14 neutrons in the 0k17/2 shell with J = 0 and J = 2 pairing: bounds on the lowest I = 0 level

14 neutrons occupy one j = 17/2 orbit, a finite basis of 18 states. In MeV,
H = −n₀ − n₂,
where n_J counts the pairs of angular momentum J = 0, 2, …, 16. Bound E, the lowest of the three levels with total spin I = 0.

After allowing for any numerical error, bounds are rounded outwards (lower ones down, upper ones up), and the certificate's collected terms down. Gaps and percentages come from the printed numbers.

⟨H⟩ depends only on the mean n_J ≥ 0, so minimizing it under any conditions that every state obeys bounds E from below. There are 14·13/2 = 91 pairs, so E ≥ 91·(−1) = −91. Written as a sum over pairs, I² fixes X = 6 n₂ + 20 n₄ + 42 n₆ + 72 n₈ + 110 n₁₀ + 156 n₁₂ + 210 n₁₄ + 272 n₁₆ at I(I + 1) + 14·12·j(j + 1) = 13566. These sum rules give −42.053, at n₂ = 799/19 and n₁₆ = 930/19.

The square of the rank-k multipole operator (k = 2, …, 17) can't be negative. Recoupled into pairs, it is G_k = 14 + 2 Σ R_k(J) n_J ≥ 0, with R_k(J) = −18{17/2 17/2 J; 17/2 17/2 k} (a 6j symbol). The four holes form pairs too. In a channel of w = 2J + 1 states, reordering the operators counts h_J = n_J + w(1 − 2·14/18) ≥ 0 of them, so n₀ ≥ 5/9, n₂ ≥ 25/9, n₄ ≥ 5, n₆ ≥ 65/9, n₈ ≥ 85/9, n₁₀ ≥ 35/3, n₁₂ ≥ 125/9, n₁₄ ≥ 145/9 and n₁₆ ≥ 55/3. With v particles unpaired (the seniority), the quasi-spin Casimir gives n₀ = (14 − v)(6 − v)/36. The levels divide into 1 with v = 0 and 2 with v = 4, so n₀ ≤ 7/3.

Of these 26 inequalities the minimum violates 15. Each step imposes the violated one that raises the bound most. Only the closest runners-up are named, and bounds come from the unrounded minima.
1. G₁₇ ≈ 14 − 2 n₀ − 1.4316 n₂ − 0.6507 n₄ − 0.1839 n₆ − 0.0311 n₈ − 0.003 n₁₀ − 0.0001 n₁₂ − 3×10⁻⁶ n₁₄ − 2×10⁻⁸ n₁₆ is −46.2 there. Imposing G₁₇ ≥ 0 gives E ≥ −9.773, at n₂ ≈ 9.77, n₁₂ ≈ 65.75 and n₁₄ ≈ 15.48. In its place, G₃ (which was −73) would give −18.975, G₇ (which was −20) would give −28.814 and G₅ (which was −73) would give −31.756.
2. Imposing n₄ ≥ 5 gives E ≥ −7.501, at n₂ ≈ 7.50, n₄ = 5, n₁₂ ≈ 56.74 and n₁₄ ≈ 21.76. In its place, n₆ ≥ 65/9 would give −8.847, G₁₂ (which was −34) would give −9.496 and n₀ ≥ 5/9 would give −9.553.
3. Imposing n₆ ≥ 65/9 gives E ≥ −6.576, at n₂ ≈ 6.58, n₄ = 5, n₆ = 65/9, n₁₂ ≈ 37.77 and n₁₄ ≈ 34.44. In its place, n₀ ≥ 5/9 would give −7.281.
4. Imposing n₀ ≥ 5/9 gives E ≥ −6.355, at n₀ = 5/9, n₂ ≈ 5.80, n₄ = 5, n₆ = 65/9, n₁₂ ≈ 38.54 and n₁₄ ≈ 33.89. In its place, n₈ ≥ 85/9 would give −6.373.
5. Imposing n₈ ≥ 85/9 gives E ≥ −6.152, at n₀ = 5/9, n₂ ≈ 5.60, n₄ = 5, n₆ = 65/9, n₈ = 85/9, n₁₂ ≈ 15.17 and n₁₄ ≈ 48.01. In its place, G₁₂ (which was −16) would give −6.262.
6. Imposing n₁₀ ≥ 35/3 gives E ≥ −6.129, at n₀ = 5/9, n₂ ≈ 5.57, n₄ = 5, n₆ = 65/9, n₈ = 85/9, n₁₀ = 35/3, n₁₄ ≈ 46.01 and n₁₆ ≈ 5.53. In its place, G₁₀ (which was −18) would give −6.141.
7. G₃ = 14 − (9044 n₀ + 7091 n₂ + 3241 n₄ − 994 n₆ − 3766 n₈ − 3595 n₁₀ − 329 n₁₂ + 3640 n₁₄ + 1904 n₁₆)/4522 is −20.1 there. Imposing G₃ ≥ 0 gives E ≥ −6.128, at n₀ = 5/9, n₂ ≈ 5.57, n₄ = 5, n₆ = 65/9, n₈ = 85/9, n₁₀ = 35/3, n₁₂ ≈ 16.56, n₁₄ ≈ 15.03 and n₁₆ ≈ 19.95. In its place, n₁₆ ≥ 55/3 would give −6.128.
8. G₅ ≈ 14 − 2 n₀ − 0.983 n₂ + 0.4206 n₄ + 0.8345 n₆ + 0.0042 n₈ − 0.7209 n₁₀ − 0.0181 n₁₂ + 0.707 n₁₄ − 0.9303 n₁₆ is −1.06 there. Imposing G₅ ≥ 0 gives E ≥ −6.019, at n₀ = 5/9, n₂ ≈ 5.46, n₄ = 5, n₆ = 65/9, n₈ ≈ 14.49, n₁₀ = 35/3, n₁₂ ≈ 6.22, n₁₄ ≈ 18.55 and n₁₆ ≈ 21.82. In its place, n₁₄ ≥ 145/9 would give −6.125.
9. Imposing n₁₂ ≥ 125/9 gives E ≥ −5.973, at n₀ = 5/9, n₂ ≈ 5.42, n₄ = 5, n₆ = 65/9, n₈ ≈ 10.77, n₁₀ = 35/3, n₁₂ = 125/9, n₁₄ ≈ 16.40 and n₁₆ ≈ 20.07. In its place, G₈ (which was −3.4) would give −5.995.
Now all 26 hold, and G₁₇ and n₈ ≥ 85/9 are no longer tight. For a certificate, subtract the conditions with rounded multipliers, collect terms, and give all 91 pairs the lowest coefficient:
H ≥ H − 0.49925 h₄ − 0.11396 h₆ − 0.3004 h₀ − 0.0319 h₁₀ − 0.2811 G₃ − 0.16116 G₅ − 0.0059561 h₁₂ − 0.0025153 (X − 13566)
≥ 31.87199 − 0.41588 n₀ − 0.41588 n₂ − 0.41588 n₄ − 0.41588 n₆ − 0.41588 n₈ − 0.41588 n₁₀ − 0.41588 n₁₂ − 0.41588 n₁₄ − 0.41588 n₁₆
≥ 31.87199 − 91·0.41588 ≥ −5.974. The unrounded certificate, which isn't printed, proves the stronger −5.973.
Leaving out one group at a time, the linear program falls to −7.451 without the hole pairs and to −7.041 without the odd-rank G_k, and can spare seniority or the even-rank G_k.

Trial states in this sector bound E from above. The one of seniority 0, with n_J ≈ 2.33, 2.92, 5.25, 7.58, 9.92, 12.25, 14.58, 16.92, 19.25, gives E ≤ −5.249. One of greatest G₂, with n_J ≈ 1.43, 2.93, 6.40, 8.55, 9.67, 11.68, 13.89, 16.11, 20.33, gives E ≤ −4.367. The best I = 0 vector in 126 determinants (50 ms), with n_J ≈ 2.18, 3.17, 5.01, 7.33, 9.81, 12.46, 15.08, 17.23, 18.72, gives E ≤ −5.355. The best vector's excess of 0.619 MeV over −5.974 comes from the certificate's terms (multiplier times value in the unrounded state), led by 0.3004·1.63 for h₀ (79%), 0.16116·0.294 for G₅ (8%), 0.2811·0.102 for G₃ (5%) and 0.0319·0.797 for h₁₀ (4%).

For O of the form a†a†a† (T1) or a†a†a (T2), the three-body terms of O†O + OO† ≥ 0 cancel, which leaves 46 matrix conditions on the n_J, of size ≤ 9. Step 9 violates 18, above all T2 at rank 11/2. That one implies −76 n₀ − 83 n₂ + 67 n₄ + 100 n₆ − 14 n₈ − 35 n₁₀ + 3 n₁₂ + 55 n₁₄ − 52 n₁₆ ≥ 0, where step 9 has −94, and this cut alone gives −5.794. With all 46, a minimum (uncertified) has n_J ≈ 0.79, 4.67, 5.00, 7.65, 10.04, 12.25, 14.34, 16.98, 19.27.
conditions | E ≥ | gap | time
sum rules | −42.053 | 2055% | <1 ms
linear program | −5.973 | 35% | 4 ms
+ T1 | −5.973 | 35% | 40 ms
+ T2 | −5.458 | 5.8% | 90 ms
Gaps to the upper bound are shares of the 1.786 MeV of binding below −3.569, the mean energy of all states. So −5.458 ≤ E ≤ −5.355 MeV, with the lower bound from the T2 row, whose own certificate isn't printed.

Nearby spins have these numbers of levels, two lower bounds and upper bound.
I | levels | linear program | + T1, T2 | E ≤
0 | 3 | −5.973 | −5.458 | −5.355
2 | 5 | −5.958 | −5.452 | −5.314
3 | 2 | −5.943 | −5.427 | −4.199
4 | 7 | −5.923 | −5.425 | −5.197
5 | 4 | −5.898 | −5.393 | −4.332
6 | 8 | −5.868 | −5.383 | −4.519
7 | 5 | −5.832 | −5.342 | −4.332
8 | 9 | −5.792 | −5.320 | −4.572
The ground state lies at or below −5.355. Run on all 27 possible spins, listed or not, the linear program leaves I ≤ 15 for it, the least bound among the rest being −5.289 at I = 16. Adding T1 and T2 leaves I ≤ 6, the least bound among the rest being −5.342 at I = 7.